Two-electron density-matrix bounds for methanethiol (CH₃SH), (8e, 8o)

The model geometry is Cs, with these bond lengths in Å: C–S 1.81; C–H1, C–H3 1.09; C–H2 1.09; S–H4 1.35. Angles: H2–C–S 106°, H1–C–S 112°, H4–S–C 97°. Dihedrals: H1–C–S–H4 62°, H2–C–S–H4 180°. H is the Coulomb Hamiltonian of 8 electrons in the 8 natural orbitals of a ¹A′ CASSCF/cc-pVDZ solution, with 9 inner orbitals (7 a′, 2 a″) kept full. This finite model is defined by its integrals in double precision, and its lower bounds say nothing about the continuum.

Orbitals (Cs labels; main atomic weights):
1 (a′): σ(C–H1, C–H3); H1/H3 1s 37%, C 2s 27%, C 2p 24%
2 (a″): σ(C–H1, C–H3); C 2p 55%, H1/H3 1s 44%
3 (a′): σ(C–S, S–H4); S 3p 50%, H4 1s 24%
4 (a′): σ(C–S, S–H4); S 3p 48%, C 2p 28%
5 (a′): σ*(C–S); S 3p 40%, C 2p 28%
6 (a′): σ*(S–H4); H4 1s 51%, S 3p 36%
7 (a″): σ*(C–H1, C–H3); H1/H3 1s 53%, C 2p 38%
8 (a′): σ*(C–H1, C–H3); H1/H3 1s 48%, C 2p 27%

The determinant Φ with occupations |22220000⟩ lies at −437.7244 hartree. E is H's lowest singlet eigenvalue, in millihartree (mEh) from there, and −E will be called the correlation energy. How closely does each positivity condition bound E, and what does it forbid?

Energy bounds are rounded outwards (lower ones down, upper ones up). The gaps and percentages that follow come from the printed numbers, and are rounded down where marked ≥.

⟨H⟩ is linear in the one- and two-electron density matrices (the moments), so its minimum under conditions that every state obeys is a lower bound, here certified in interval arithmetic. The minimizing moments are called the optimum. With annihilators a, occupations n = a†a and their total N, ⟨B†B⟩ ≥ 0 for any linear combination B of monomials aa (D), a†a† (Q) or a†a (G). For aaa (T1) or a†aa (T2), the three-electron terms cancel in ⟨B†B + BB†⟩ ≥ 0. The moments are spin-invariant, and obey the sum rules ⟨X(N − 8)⟩ = ⟨XS_z⟩ = 0 for X = 1 or a†a. So the 8 electrons form 10 singlet and 18 triplet pairs, as do the 8 holes. The 616 distinct moments fill blocks of these sizes.
operators | A′ | A″
D, Q, spin 0 | 24 | 12
D, Q, spin 1 | 16 | 12
G, spin 0 | 40 | 24
G, spin 1 | 40 | 24
T1, spin 1/2 | 94 | 74
T1, spin 3/2 | 26 | 30
T2, spin 1/2 | 288 | 224
T2, spin 3/2 | 120 | 104

H couples Φ by V = 103 mEh to a function with occupations |22202000⟩ that lies Δ = 1410 above it, so those two alone reach about Δ/2 − √(V² + Δ²/4) = −7.5. Full CI (924 ¹A′ functions) gives a state Ψ with the leading weights |22220000⟩ 0.957, |22202000⟩ 0.0050, |11220011⟩ 0.0049, |22110200⟩ 0.0041, |20220020⟩ 0.0041, |22020200⟩ 0.0040 and occupations 1.982, 1.978, 1.978, 1.973, 0.026, 0.023, 0.020, 0.019. Ψ proves E ≤ −75.1755 and is numerically exact, so a lower bound's gap to that is its own slack. Among cheaper upper bounds, CISD (87 functions) gives −72.4, CISDT (299 functions) gives −72.7 and CISDTQ (625 functions) gives −75.130.

In the ladder, Pauli caps each spin orbital at one electron. An eigenvalue is the least value of a condition's mean square over B with coefficients of norm 1, and the last column has those below −10⁻⁵ of the next two conditions, at each optimum.
conditions | E ≥ | gap | gap over −E | seconds | eigenvalues
D | −3766 | 3690.8245 | 4910% | 0.1 | Q −3.0, G −12
D+Pauli | −2649 | 2573.8245 | 3424% | 0.08 | Q −1.0, G −5.9
DQ | −338 | 262.8245 | 350% | 0.1 | G −1.1, T1 −0.28
DG | −82.77 | 7.5945 | 10% | 0.2 | Q −0.023, T1 −0.019
DQG | −80.59 | 5.4145 | 7.2% | 0.2 | T1 −0.0040, T2 −0.0059
DQG+T1 | −76.227 | 1.0515 | 1.4% | 0.5 | T2 −0.0027
DQG+T2 | −75.2988 | 0.1233 | 0.16% | 3.4 | –
DQG+T1+T2 | −75.2986 | 0.1231 | 0.16% | 3.8 | –

D alone lets orbital 1 [σ(C–H1, C–H3)] hold 3.59 electrons, and Pauli closes 30% of the D gap.

The D+Pauli optimum violates Q, for example on orbital 3 [σ(C–S, S–H4)]. For B = a†₃↑a†₃↓, B†B = (1−n₃↑)(1−n₃↓) = 1 − n₃↑ − n₃↓ + n₃↑n₃↓ has the mean 0.005 in Ψ, but −0.776 in that optimum. In all, Q closes 90% of the D+Pauli gap. Imposing this inequality alone gives E ≥ −2619, or 1.3% of the gain from Q.

The DQ optimum violates G, for example on orbitals 6 [σ*(S–H4)] and 7 [σ*(C–H1, C–H3)]. For B = a†₆↑a₇↓, B†B = (1−n₆↑)n₇↓ = n₇↓ − n₆↑n₇↓ has the mean 0.010 in Ψ, but −0.133 in that optimum. In all, G closes 98% of the DQ gap. Imposing this inequality alone gains next to nothing. All of G on these 2 orbitals gives E ≥ −336, or 0.8% of the gain from G.

The DG optimum violates Q, for example on orbitals 1 [σ(C–H1, C–H3)], 4 [σ(C–S, S–H4)] and 5 [σ*(C–S)]. Take B₁ = a†₅↑a†₅↓, B₂ = a†₄↑a†₄↓ and B₃ = a†₁↑a†₁↓.
rounded mean of | Ψ | DG
B₁†B₁ = (1−n₅↑)(1−n₅↓) = 1 − n₅↑ − n₅↓ + n₅↑n₅↓ | 0.984 | 0.984
B₂†B₂ = (1−n₄↑)(1−n₄↓) = 1 − n₄↑ − n₄↓ + n₄↑n₄↓ | 0.008 | 0.007
B₃†B₃ = (1−n₁↑)(1−n₁↓) = 1 − n₁↑ − n₁↓ + n₁↑n₁↓ | 0.003 | 0.002
B₁†B₂ = a₅↓a₅↑a†₄↑a†₄↓ = a†₄↑a†₄↓a₅↓a₅↑ | −0.071 | −0.085
B₁†B₃ = a₅↓a₅↑a†₁↑a†₁↓ = a†₁↑a†₁↓a₅↓a₅↑ | −0.017 | −0.039
B₂†B₃ = a₄↓a₄↑a†₁↑a†₁↓ = a†₁↑a†₁↓a₄↓a₄↑ | 0.001 | −0.003
For B = B₁ + 6B₂ + 6B₃, the last column gives ⟨B†B⟩ = 0.984 + 36×0.007 + 36×0.002 − 12×0.085 − 12×0.039 − 72×0.003 = −0.396, against 0.396 in Ψ. In all, Q closes 29% of the DG gap. Imposing this 3×3 block alone gives E ≥ −82.69, or 3.7% of the gain from Q. All of Q on these 3 orbitals gives E ≥ −82.64, or 6.0% of that gain.

The DQG optimum violates T1, for example on orbitals 3, 4 [σ(C–S, S–H4)] and 6 [σ*(S–H4)]. For B = a₆↓a₄↑a₃↑ (braces are anticommutators), {B†, B} = n₃↑n₄↑n₆↓ + (1−n₃↑)(1−n₄↑)(1−n₆↓) = 1 − n₃↑ − n₄↑ − n₆↓ + n₃↑n₄↑ + n₃↑n₆↓ + n₄↑n₆↓ has the mean 0.0007 in Ψ, but −0.0005 in that optimum. In all, T1 closes 81% of the DQG gap. Imposing this inequality alone gains next to nothing. All of T1 on these 3 orbitals gives E ≥ −80.55, or 0.9% of the gain from T1.

The DQG optimum violates T2, for example on orbitals 3, 4 [σ(C–S, S–H4)], 5 [σ*(C–S)] and 6 [σ*(S–H4)]. Take B₁ = a†₅↓a₆↑a₄↓ and B₂ = a†₆↓a₆↑a₃↓.
rounded mean of | Ψ | DQG
{B₁†, B₁} = n₄↓(1−n₅↓)n₆↑ + (1−n₄↓)n₅↓(1−n₆↑) = n₅↓ − n₄↓n₅↓ + n₄↓n₆↑ − n₅↓n₆↑ | 0.0152 | 0.0135
{B₂†, B₂} = n₃↓n₆↑(1−n₆↓) + (1−n₃↓)(1−n₆↑)n₆↓ | 0.0007 | −0.0001
{B₁†, B₂} = −[n₆↑ + (1−n₆↑)]a†₄↓a†₆↓a₅↓a₃↓ = −a†₄↓a†₆↓a₅↓a₃↓ | −0.0023 | −0.0030
The last column's −0.0001 for B₂ is already impossible, and the cross term makes it worse. For B = B₁ + 3B₂, ⟨B†B + BB†⟩ = 0.0135 − 9×0.0001 − 6×0.0030 = −0.0054, against 0.0077 in Ψ. In all, T2 closes 98% of the DQG gap. Imposing this 2×2 block alone gives E ≥ −80.55, or 0.8% of the gain from T2. All of T2 on these 4 orbitals gives E ≥ −80.06, or 10% of that gain.

The DQG+T1 optimum violates T2, for example on orbitals 1 [σ(C–H1, C–H3)], 3, 4 [σ(C–S, S–H4)] and 6 [σ*(S–H4)]. Take B₁ = a†₆↓a₄↑a₃↑, B₂ = a†₄↓a₆↑a₁↑, B₃ = a†₄↓a₆↑a₄↑ and B₄ = a†₄↓a₆↑a₃↑, with {B₁†, B₂} = 0.
rounded mean of | Ψ | DQG+T1
{B₁†, B₁} = n₃↑n₄↑(1−n₆↓) + (1−n₃↑)(1−n₄↑)n₆↓ = n₆↓ + n₃↑n₄↑ − n₃↑n₆↓ − n₄↑n₆↓ | 0.975235 | 0.976035
{B₂†, B₂} = n₁↑(1−n₄↓)n₆↑ + (1−n₁↑)n₄↓(1−n₆↑) | 0.011418 | 0.009525
{B₃†, B₃} = n₄↑(1−n₄↓)n₆↑ + (1−n₄↑)n₄↓(1−n₆↑) | 0.005954 | 0.005869
{B₄†, B₄} = n₃↑(1−n₄↓)n₆↑ + (1−n₃↑)n₄↓(1−n₆↑) | 0.004513 | 0.003951
{B₁†, B₃} = [n₄↑ + (1−n₄↑)]a†₃↑a†₄↓a₆↓a₆↑ = a†₃↑a†₄↓a₆↓a₆↑ | −0.045406 | −0.045721
{B₁†, B₄} = −[n₃↑ + (1−n₃↑)]a†₄↑a†₄↓a₆↓a₆↑ = −a†₄↑a†₄↓a₆↓a₆↑ | 0.041598 | 0.041399
{B₂†, B₃} = [(1−n₄↓)n₆↑ − n₄↓(1−n₆↑)]a†₁↑a₄↑ = −(n₄↓ − n₆↑)a†₁↑a₄↑ | −0.000945 | −0.001390
{B₂†, B₄} = [(1−n₄↓)n₆↑ − n₄↓(1−n₆↑)]a†₁↑a₃↑ = −(n₄↓ − n₆↑)a†₁↑a₃↑ | −0.003024 | −0.001982
{B₃†, B₄} = [(1−n₄↓)n₆↑ − n₄↓(1−n₆↑)]a†₄↑a₃↑ = −(n₄↓ − n₆↑)a†₄↑a₃↑ | −0.004318 | −0.004166
For B = B₁ − 28B₂ − 63B₃ − 89B₄, the last column gives ⟨B†B + BB†⟩ = 0.976035 + 784×0.009525 + 3969×0.005869 + 7921×0.003951 + 126×0.045721 − 178×0.041399 − 3528×0.001390 − 4984×0.001982 − 11214×0.004166 = −0.074341, against 0.794930 in Ψ. In all, T2 closes 88% of the DQG+T1 gap. Imposing this 4×4 block alone gains next to nothing. All of T2 on these 4 orbitals gives E ≥ −76.220, or 0.8% of the gain from T2.

The optima's moments, here and above, are uncertified. In this selection, n with no arrow counts both spins, and S is an orbital's spin.
rounded mean of | Ψ | DQG+T1+T2 | DQG+T1 | DQG | DQ
n₁ | 1.982 | 1.982 | 1.982 | 1.980 | 1.761
n₂ | 1.978 | 1.978 | 1.977 | 1.977 | 1.770
n₃ | 1.978 | 1.978 | 1.978 | 1.976 | 1.643
n₄ | 1.973 | 1.973 | 1.972 | 1.972 | 1.686
n₅ | 0.026 | 0.026 | 0.027 | 0.028 | 0.267
n₆ | 0.023 | 0.023 | 0.024 | 0.024 | 0.412
n₇ | 0.020 | 0.020 | 0.020 | 0.023 | 0.230
n₈ | 0.019 | 0.019 | 0.020 | 0.021 | 0.230
a†₅↑a†₅↓a₄↓a₄↑ | −0.071 | −0.071 | −0.072 | −0.080 | −0.170
a†₇↑a†₇↓a₂↓a₂↑ | −0.065 | −0.065 | −0.066 | −0.070 | −0.173
a†₆↑a†₆↓a₃↓a₃↑ | −0.064 | −0.064 | −0.065 | −0.071 | −0.066
S₃·S₄ | −0.006 | −0.006 | −0.005 | −0.004 | −0.006
S₇·S₈ | −0.004 | −0.005 | −0.005 | −0.004 | 0.000

So −75.2986 ≤ E ≤ −75.1755. CISD provably holds at least 72.4/80.59 ≥ 89.8% of the correlation energy by DQG, and 72.4/75.2986 ≥ 96.1% by DQG+T1+T2.